The scattering length of the potential e^(−r) + e^(−8r) in the s wave, bounded by its Born series

In the continuum in three dimensions, H = −∇² + g v(r) (ħ = 1, mass ½), with v(r) = e^(−r) + e^(−8r). At zero energy and ℓ = 0 the radial function R approaches 1 − a/r. How tightly do N Born terms confine a at g = −1.32 and g = 4, and what changes with v multiplied by e^(−r)?

Bounds are rounded outwards (lower ones down, upper ones up), as is the limit on the eigenvalues x, but coefficients in formulas go to the nearest. Percentages, except shares of μ, come from the printed numbers.

Expand r R = Σ(−g)ⁿfₙ from the free solution f₀ = r. Later orders are bounded and solve −fₙ₊₁″ = v fₙ with fₙ₊₁(0) = 0. Then a = m₀g − m₁g² + m₂g³ − …, with mₙ = fₙ₊₁(∞).

v f₀ = r e^(−r) + r e^(−8r)
f₁ = 513/256 − (2 + r)e^(−r) − (1/256 + r/64)e^(−8r)
m₀ = 513/256 ≈ 2.003906
v f₁ = 513e^(−r)/256 − (2 + r)e^(−2r) + 513e^(−8r)/256 − (513/256 + 65r/64)e^(−9r) − (1/256 + r/64)e^(−16r)
f₂ = 120172093/95551488 − 513e^(−r)/256 + (3/4 + r/4)e^(−2r) − 513e^(−8r)/16384 + (5137/186624 + 65r/5184)e^(−9r) + (3/131072 + r/16384)e^(−16r)
m₁ ≈ 1.257668
m₂ ≈ 0.8613472, m₃ ≈ 0.5973383, m₄ ≈ 0.4151543, m₅ ≈ 0.2886521, m₆ ≈ 0.2007120

These are moments of a positive measure μ on the eigenvalues x of the Birman–Schwinger kernel K = √v (−∇²)⁻¹ √v, and a = ∫ g dμ/(1 + gx). Here Tr K = 65/64 ≈ 1.0156 and Tr K² = 335953/663552 ≈ 0.50629, which exceeds each x², so 0 < x < 1/1.4. For g > −1.4, Jensen's inequality for dμ shows that (513g/256)/(1 + 0.627608g) is below a for repulsion and above it for attraction. For x dμ it gives a ≤ 513g/256 − 1.25767g²/(1 + 0.684876g). For (1 − 1.4x)dμ, whose mean is (m₁ − 1.4m₂)/(m₀ − 1.4m₁) ≈ 0.212947, it gives a ≥ 0.346459g/(1 + 0.212947g) + 1.65745g/(1 + 5g/7). With m₀m₂ − m₁² ≈ 0.14433, m₀m₃ − m₁m₂ ≈ 0.11372 and m₁m₃ − m₂² ≈ 0.0093346, the two-point Gauss rule sharpens the first formula to (513g/256 + 0.321263g²)/(1 + 0.787927g + 0.0646756g²). Decimals are shown rounded, while these formulas, the Born sums and the bounds use unrounded ones. The tables use such rules for N moments, fixing nodes at the ends of the range as needed (Radau, Lobatto), and gaps are relative to a as found by direct integration.

At g = −1.32 the sector has no bound state, since 1.32 < 1.4:
N | Born sum | lower | upper | gap
1 | −2.645 | −46.3 | −2.6 | 151%
2 | −4.837 | −41.0 | −15.4 | 89%
3 | −6.818 | −39.0 | −25.4 | 47%
4 | −8.631 | −36.9 | −28.71 | 28%
5 | −10.29 | −30.9 | −28.8759 | 7.0%
6 | −11.82 | −29.03 | −28.88543 | 0.50%
7 | −13.22 | −28.8892 | −28.8856530 | 0.012%
Direct integration (uncertified) gives −28.8856594, so the four-term sum misses by 70% and the Gauss rule by 0.61%.

At g = 4 the series diverges, its radius being below m₀/m₁ ≈ 1.593:
N | Born sum | lower | upper | gap
1 | 8.016 | 2.07 | 8.02 | 234%
2 | −12.11 | 2.28 | 2.80 | 20%
3 | 43.02 | 2.467 | 2.635 | 6.6%
4 | −109.9 | 2.5365 | 2.590 | 2.1%
5 | 315.2 | 2.5386 | 2.54373 | 0.20%
6 | −867.1 | 2.542801 | 2.54345 | 0.026%
7 | 2421 | 2.542814 | 2.5428500 | 0.0014%
Direct integration (uncertified) gives 2.5428466, so the upper bound has 88% of the slack at N = 4.

With v multiplied by e^(−r):
v f₀ = r e^(−2r) + r e^(−9r)
f₁ = 737/2916 − (1/4 + r/4)e^(−2r) − (2/729 + r/81)e^(−9r)
m₀ = 737/2916 ≈ 0.2527435
m₁ ≈ 0.04037296, m₂ ≈ 0.007057043, m₃ ≈ 0.001250067
Now Tr K = 85/324 ≈ 0.26235 and Tr K² = 842473/25404192 ≈ 0.033163, so 0 < x < 1/5.4. For g > −5.4, 0.0536088g/(1 + 0.0652163g) + 0.199135g/(1 + 5g/27) ≤ a ≤ 737g/2916 − 0.0403730g²/(1 + 0.174796g). At g = −1.32 that is −0.42533 ≤ a ≤ −0.425066, around the integrated −0.42515538, a gap of 0.062% instead of 47%. The Gauss rule (737g/2916 + 0.0106750g²)/(1 + 0.201975g + 0.00434158g²) gives a ≤ −0.42515447. Numerically, the largest x is 1/5.629 instead of 1/1.438, and its share of μ 88% instead of 89%.